Density-matrix bounds for HGeP as the orbital space grows

The model geometry is linear, with these bond lengths in Å: Ge–P 2.00; Ge–H 1.53. H(M) is the Coulomb Hamiltonian of 10 electrons in the 5 highest filled orbitals of restricted Hartree–Fock/cc-pVDZ and the first M − 5 of their MP2 natural virtual orbitals, with 19 inner orbitals (10 a₁, 1 a₂, 4 b₁, 4 b₂) kept full. This finite model is defined by its integrals in double precision, and its lower bounds say nothing about the continuum.

Orbitals (C2v labels; main atomic weights; outer means beyond the valence shells):
1 (a₁): σ(Ge–P); P 3s 49%, Ge 4s 33%
2 (a₁): σ(Ge–H); H 1s 35%, Ge 4p 26%, Ge 4s 20%
3 (a₁): σ(Ge–P); P 3p 47%, P 3s 19%, Ge 4p 14%
4 (b₁), 5 (b₂): π(Ge–P); P 3p 58%, Ge 4p 41%
6 (b₁), 7 (b₂): π*(Ge–P); Ge 4p 57%, P 3p 41%
8 (a₁): σ*(Ge–P, Ge–H); Ge 4s 38%, P 3p 35%
9 (a₁): partly outer σ
10 (b₁), 11 (b₂): outer π

E(M) is its lowest singlet eigenvalue, in millihartree (mEh) from the Hartree–Fock determinant Φ, at −2416.5880 hartree. How tight are the lower bounds at M = 7, 8, 9 and 11, and does a bound for one space hold in the next?

Energy bounds are rounded outwards (lower ones down, upper ones up), and the tabulated MP2, CCSD and CCSD(T) energies towards E. The gaps and percentages that follow come from the printed numbers.

⟨H⟩ is linear in the one- and two-electron density matrices (the moments), so its minimum under conditions that every state obeys is a lower bound, here certified in interval arithmetic. The minimizing moments are called the optimum. With annihilators a, occupations n = a†a and their total N, ⟨B†B⟩ ≥ 0 for any linear combination B of monomials aa (D), a†a† (Q) or a†a (G). For aaa (T1) or a†aa (T2), the three-electron terms cancel in ⟨B†B + BB†⟩ ≥ 0. The moments are spin-invariant, and obey the sum rules ⟨X(N − 10)⟩ = ⟨XS_z⟩ = 0 for X = 1 or a†a.

The MP2 occupations of orbitals 6 to 11 are 0.070, 0.070, 0.045, 0.015, 0.012, 0.012. Full CI gives the trial states Ψ, which are numerically exact.
M | determinants | totally symmetric singlet functions | distinct moments | E ≤
7 | C(7,5)² = 441 | 60 | 209 | −54.312
8 | C(8,5)² = 3,136 | 328 | 352 | −84.991
9 | C(9,5)² = 15,876 | 1,436 | 570 | −99.148
11 | C(11,5)² = 213,444 | 15,548 | 1,111 | −127.122

Lower bounds, each with its gap over the correlation energy −E(M) and its seconds:
M | DQ | DQG | DQG+T1 | DQG+T1+T2
7 | −178.1 (228%, 0.04) | −56.86 (4.7%, 0.1) | −56.217 (3.5%, 0.2) | −54.857 (1.0%, 0.9)
8 | −469 (452%, 0.08) | −94.61 (11%, 0.2) | −91.34 (7.5%, 0.3) | −85.779 (0.93%, 2.1)
9 | −678 (584%, 0.2) | −121.6 (23%, 0.3) | −110.28 (11%, 0.8) | −100.286 (1.1%, 5.8)
11 | −1243 (878%, 0.6) | −166.5 (31%, 0.9) | −146.93 (16%, 2.0) | −128.821 (1.3%, 20)

At M = 7 (moments are uncertified), the DQG optimum violates T1, for example on orbitals 4, 5 [π(Ge–P)] and 6, 7 [π*(Ge–P)]. Take B₁ = a₇↓a₇↑a₄↑ and B₂ = a₇↑a₆↑a₅↓ (braces are anticommutators).
rounded mean of | Ψ | DQG
{B₁†, B₁} = n₄↑n₇↑n₇↓ + (1−n₄↑)(1−n₇↑)(1−n₇↓) = 1 − n₄↑ − n₇↑ − n₇↓ + n₄↑n₇↑ + n₄↑n₇↓ + n₇↑n₇↓ | 0.0472 | 0.0525
{B₂†, B₂} = n₅↓n₆↑n₇↑ + (1−n₅↓)(1−n₆↑)(1−n₇↑) | 0.0063 | 0.0059
{B₁†, B₂} = −[n₇↑ + (1−n₇↑)]a†₄↑a†₇↓a₆↑a₅↓ = −a†₄↑a†₇↓a₆↑a₅↓ | −0.0162 | −0.0189
In the last column the cross term's size exceeds the Cauchy–Schwarz limit √(0.0525×0.0059) = 0.0176. For B = B₁ + 3B₂, ⟨B†B + BB†⟩ = 0.0525 + 9×0.0059 − 6×0.0189 = −0.0078, against 0.0067 in Ψ. Alone, this 2×2 block gains next to nothing.

At M = 7, the DQG optimum violates T2, for example on orbitals 4, 5 [π(Ge–P)] and 7 [π*(Ge–P)]. Take B₁ = a†₄↓a₇↓a₅↑ and B₂ = a†₄↑a₇↑a₅↑.
rounded mean of | Ψ | DQG
{B₁†, B₁} = (1−n₄↓)n₅↑n₇↓ + n₄↓(1−n₅↑)(1−n₇↓) = n₄↓ − n₄↓n₅↑ − n₄↓n₇↓ + n₅↑n₇↓ | 0.0068 | 0.0038
{B₂†, B₂} = (1−n₄↑)n₅↑n₇↑ + n₄↑(1−n₅↑)(1−n₇↑) | 0.0036 | 0.0024
{B₁†, B₂} = −[n₅↑ + (1−n₅↑)]a†₄↑a†₇↓a₇↑a₄↓ = −a†₄↑a†₇↓a₇↑a₄↓ | −0.0043 | −0.0059
In the last column the cross term's size exceeds the Cauchy–Schwarz limit √(0.0038×0.0024) = 0.0030. For B = B₁ + B₂, ⟨B†B + BB†⟩ = 0.0038 + 0.0024 − 2×0.0059 = −0.0056, against 0.0018 in Ψ. Alone, this 2×2 block gives E ≥ −56.83, closing 1.2% of the gap.

At M = 8, the DQG optimum violates T1, for example on orbitals 2 [σ(Ge–H)], 3 [σ(Ge–P)], 4 [π(Ge–P)], 6 [π*(Ge–P)] and 8 [σ*(Ge–P, Ge–H)]. Take B₁ = a₆↑a₂↓a₂↑, B₂ = a₈↑a₄↑a₃↓ and B₃ = a₆↑a₄↓a₄↑, with {B₁†, B₂} = 0.
rounded mean of | Ψ | DQG
{B₁†, B₁} = n₂↑n₂↓n₆↑ + (1−n₂↑)(1−n₂↓)(1−n₆↑) = 1 − n₂↑ − n₂↓ − n₆↑ + n₂↑n₂↓ + n₂↑n₆↑ + n₂↓n₆↑ | 0.0424 | 0.0447
{B₂†, B₂} = n₃↓n₄↑n₈↑ + (1−n₃↓)(1−n₄↑)(1−n₈↑) | 0.0161 | 0.0168
{B₃†, B₃} = n₄↑n₄↓n₆↑ + (1−n₄↑)(1−n₄↓)(1−n₆↑) | 0.0046 | 0.0013
{B₁†, B₃} = [n₆↑ + (1−n₆↑)]a†₂↑a†₂↓a₄↓a₄↑ = a†₂↑a†₂↓a₄↓a₄↑ | 0.0045 | 0.0062
{B₂†, B₃} = −[n₄↑ + (1−n₄↑)]a†₃↓a†₈↑a₆↑a₄↓ = −a†₃↓a†₈↑a₆↑a₄↓ | 0.0035 | 0.0053
For B = B₁ + B₂ − 5B₃, the last column gives ⟨B†B + BB†⟩ = 0.0447 + 0.0168 + 25×0.0013 − 10×0.0062 − 10×0.0053 = −0.0210, against 0.0935 in Ψ. Alone, this 3×3 block gains next to nothing.

At M = 8, the DQG optimum violates T2, for example on orbitals 2 [σ(Ge–H)], 4 [π(Ge–P)] and 7 [π*(Ge–P)]. Take B₁ = a†₄↓a₇↓a₂↑ and B₂ = a†₄↑a₇↑a₂↑.
rounded mean of | Ψ | DQG
{B₁†, B₁} = n₂↑(1−n₄↓)n₇↓ + (1−n₂↑)n₄↓(1−n₇↓) = n₄↓ − n₂↑n₄↓ + n₂↑n₇↓ − n₄↓n₇↓ | 0.0092 | 0.0058
{B₂†, B₂} = n₂↑(1−n₄↑)n₇↑ + (1−n₂↑)n₄↑(1−n₇↑) | 0.0093 | 0.0047
{B₁†, B₂} = −[n₂↑ + (1−n₂↑)]a†₄↑a†₇↓a₇↑a₄↓ = −a†₄↑a†₇↓a₇↑a₄↓ | −0.0035 | −0.0066
In the last column the cross term's size exceeds the Cauchy–Schwarz limit √(0.0058×0.0047) = 0.0052. For B = B₁ + B₂, ⟨B†B + BB†⟩ = 0.0058 + 0.0047 − 2×0.0066 = −0.0027, against 0.0115 in Ψ. Alone, this 2×2 block gains next to nothing.

The best bounds enclose the fall in E at each step. The last two columns name the first trial state that lies below the smaller space's lower bound.
step | at least | at most | undercuts DQG | undercuts DQ
7 → 8 | −54.857 − (−84.991) = 30.134 | −54.312 − (−85.779) = 31.467 | M = 8 | none here
8 → 9 | −85.779 − (−99.148) = 13.369 | −84.991 − (−100.286) = 15.295 | M = 9 | none here
9 → 11 | −100.286 − (−127.122) = 26.836 | −99.148 − (−128.821) = 29.673 | M = 11 | none here
So a bound does not carry over: the best one for M = 7, 8 or 9 is provably false in the next space.

Floating-point approximations, and the side of E(M) on which the bounds put them:
M | MP2 | CCSD | CCSD(T)
7 | −42.1 above | −53.22 above | −53.71 above
8 | −75.6 above | −82.9 above | −83.85 above
9 | −85.4 above | −96.3 above | −97.83 above
11 | −110.7 above | −122.7 above | −125.68 above
With all 26 virtual orbitals, MP2 gives −208.9.